The vertical singlet–triplet gap of AlAs, by partitioning

AlAs has a bond of 2.55 Å, with z pointing from Al to As. Ĥ is the Coulomb Hamiltonian of 8 electrons (38 more are frozen) in 8 orbitals: 10σ² 11σ² 12σ² 5π² of Hartree–Fock (ROHF) in cc-pVTZ, and the 3 virtual combinations closest to the STO-3G space. Its rounded integrals define a finite-basis problem, not the continuum one. Energies are in mEh, with totals counted from E(ROHF) = −2476.148 Eh. The spin-averaged Fock levels are 10σ −704 (91% on As), 11σ −424 (64% on Al), 12σ −271 (53% on Al), 5π −153 (96% on As), 6π 247 (96% on Al) and 13σ 367 (72% on Al). Percentages are uncertified weights of orbitals on atoms and, below, of vectors in excitations i → a of the ROHF determinant (only the largest are listed). The active orbitals are then relaxed to minimize the mean energy of the two states below (CASSCF), and keep their names.

Bound G = E(triplet) − E(singlet) between the lowest states of each spin in these orbitals (labels in C₂v), from growing sets of perturbatively selected configurations. Bounds are rounded outwards. Widths are taken from the printed bounds; other table entries, intermediate steps and diagnostics use unrounded values.

As an exception, the bounds on G come from the printed bounds on the two energies. The Ritz bound U is rounded up.

Each set starts from the heaviest configuration in its spin's lowest state, as found by an untimed diagonalization. The kept configurations give a Ritz bound U, with residual r. Replacing Ĥ's block among the others by anything smaller gives a lower bound, as a small Schur complement. Two choices are a flat floor q, and a scaled diagonal U + κ(D − U), with D each configuration's mean energy. The best q and κ are found from that whole block, and proved by Cholesky factorizations. For small r, the scaled bound is usually about U − e₂/κ, where e₂ = Σr²/(D − U) is the second-order correction.

The singlet (492 ¹A₁ states) starts from another filling of 5π². Left outside is a state that is 86% other fillings of 5π², too low for a useful κ. With a residual norm of 182.89 and q = 5, the flat bound is 32.36 − √(27.36² + 182.89²) ≈ −152.6.
kept | ms | U | ‖r‖ | q | flat bound | e₂ | κ | scaled bound | state that limits κ
1 | 43 | 59.8 | 183 | 5 | −152.6 | – | – | – | 86% other fillings of 5π²
5 | 41 | 35.0 | 160 | 34 | −129.1 | – | – | – | 45% 12σ² → 5π²
15 | 78 | 13.4 | 121 | 35 | −123.8 | 17.0 | 0.08 | −98.0 | 45% 12σ² → 5π²
44 | 81 | −2.1 | 55.2 | 98 | −77.9 | 2.78 | 0.28 | −53.8 | 56% 12σ² → 5π²
105 | 100 | −5.0 | 24.7 | 99 | −143.5 | 0.424 | 0.29 | −49.2 | 56% 12σ² → 5π²
221 | 180 | −5.4 | 10.9 | 100 | −139.6 | 0.0676 | 0.30 | −51.1 | 56% 12σ² → 5π²
With 105 kept, the scaled bound is 44 under the uncertified −5.494, and the flat one 140. Plain U − e₂ is no bound: with 15 kept it gives −3.6, above that −5.494. The estimate e₂/κ = 0.23 fails in the last row, whose scaled bound is 46 below U.

The triplet (584 ³A₂ states) starts from ROHF's occupations. Its largest second-order terms are 10.6 (11σ 12σ → 6π²), 7.16 (12σ² → 6π²) and 6.25 (11σ² → 6π²). With a residual norm of 169.97 and q = 109, the flat bound is 55.15 − √(53.85² + 169.97²) ≈ −123.2.
kept | ms | U | ‖r‖ | q | flat bound | e₂ | κ | scaled bound | state that limits κ
1 | 140 | 1.3 | 170 | 109 | −123.2 | 43.4 | 0.43 | −76.7 | 61% 12σ² → 5π 6π
7 | 130 | −7.4 | 168 | 110 | −142.6 | 41.3 | 0.45 | −88.6 | 59% 12σ² → 5π 6π
16 | 120 | −34.8 | 98.8 | 111 | −87.6 | 11.5 | 0.49 | −57.5 | 53% 12σ² → 5π 6π
51 | 130 | −42.6 | 56.6 | 236 | −55.1 | 2.68 | 0.53 | −48.0 | 33% 5π → 6π
121 | 150 | −45.0 | 28.9 | 266 | −48.4 | 0.597 | 0.56 | −46.2 | 45% 12σ² → 6π²
265 | 290 | −45.53 | 11.1 | 268 | −45.99 | 0.0775 | 0.57 | −45.68 | 47% 12σ² → 6π²
With 121 kept, the scaled bound is 0.57 under the uncertified −45.625, and the flat one 2.8. Plain U − e₂ is no bound: with 1 kept it gives −42.1, above that −45.625. Ignoring the signs outside the kept 121, as Gershgorin's discs do, would cut κ from 0.56 to −0.06.

Factorizations show that no other symmetry of either spin in this space falls below its bound. Row by row, with the better lower bound, G lies in [−136.5, 153.9], [−123.6, 121.7], [−70.9, 63.2], [−45.9, 11.2], [−41.2, 4.2] and [−40.28, 5.57]. The last is [−1.1, 0.2] eV, with a width of 114% of the uncertified |G| = 40.13 mEh. The order of the two spins is not decided.

Varying Al–As, with new orbitals and about 45% kept:
Al–As | singlet | energy | triplet | energy | G
2.20 Å | ¹B₁, 80% 12σ → 5π | [−18.72, −18.43] | ³B₁, 81% 12σ → 5π | [−32.48, −31.97] | [−14.05, −13.25]
2.55 Å | ¹A₁, 92% other fillings of 5π² | [−51.1, −5.4] | ³A₂, 92% ROHF's occupations | [−45.68, −45.53] | [−40.28, 5.57]
3.00 Å | ¹A₁, 91% other fillings of 5π² | [0.7, 8.6] | ³A₂, 90% ROHF's occupations | [−32.09, −31.98] | [−40.69, −32.68]
3.40 Å | ¹A₁, 89% other fillings of 5π² | [29.160, 29.220] | ³A₂, 86% ROHF's occupations | [−14.191, −14.153] | [−43.411, −43.313]
4.10 Å | ¹A₁, 78% other fillings of 5π² | [57.746, 57.754] | ³A₂, 65% ROHF's occupations | [5.594, 5.601] | [−52.160, −52.145]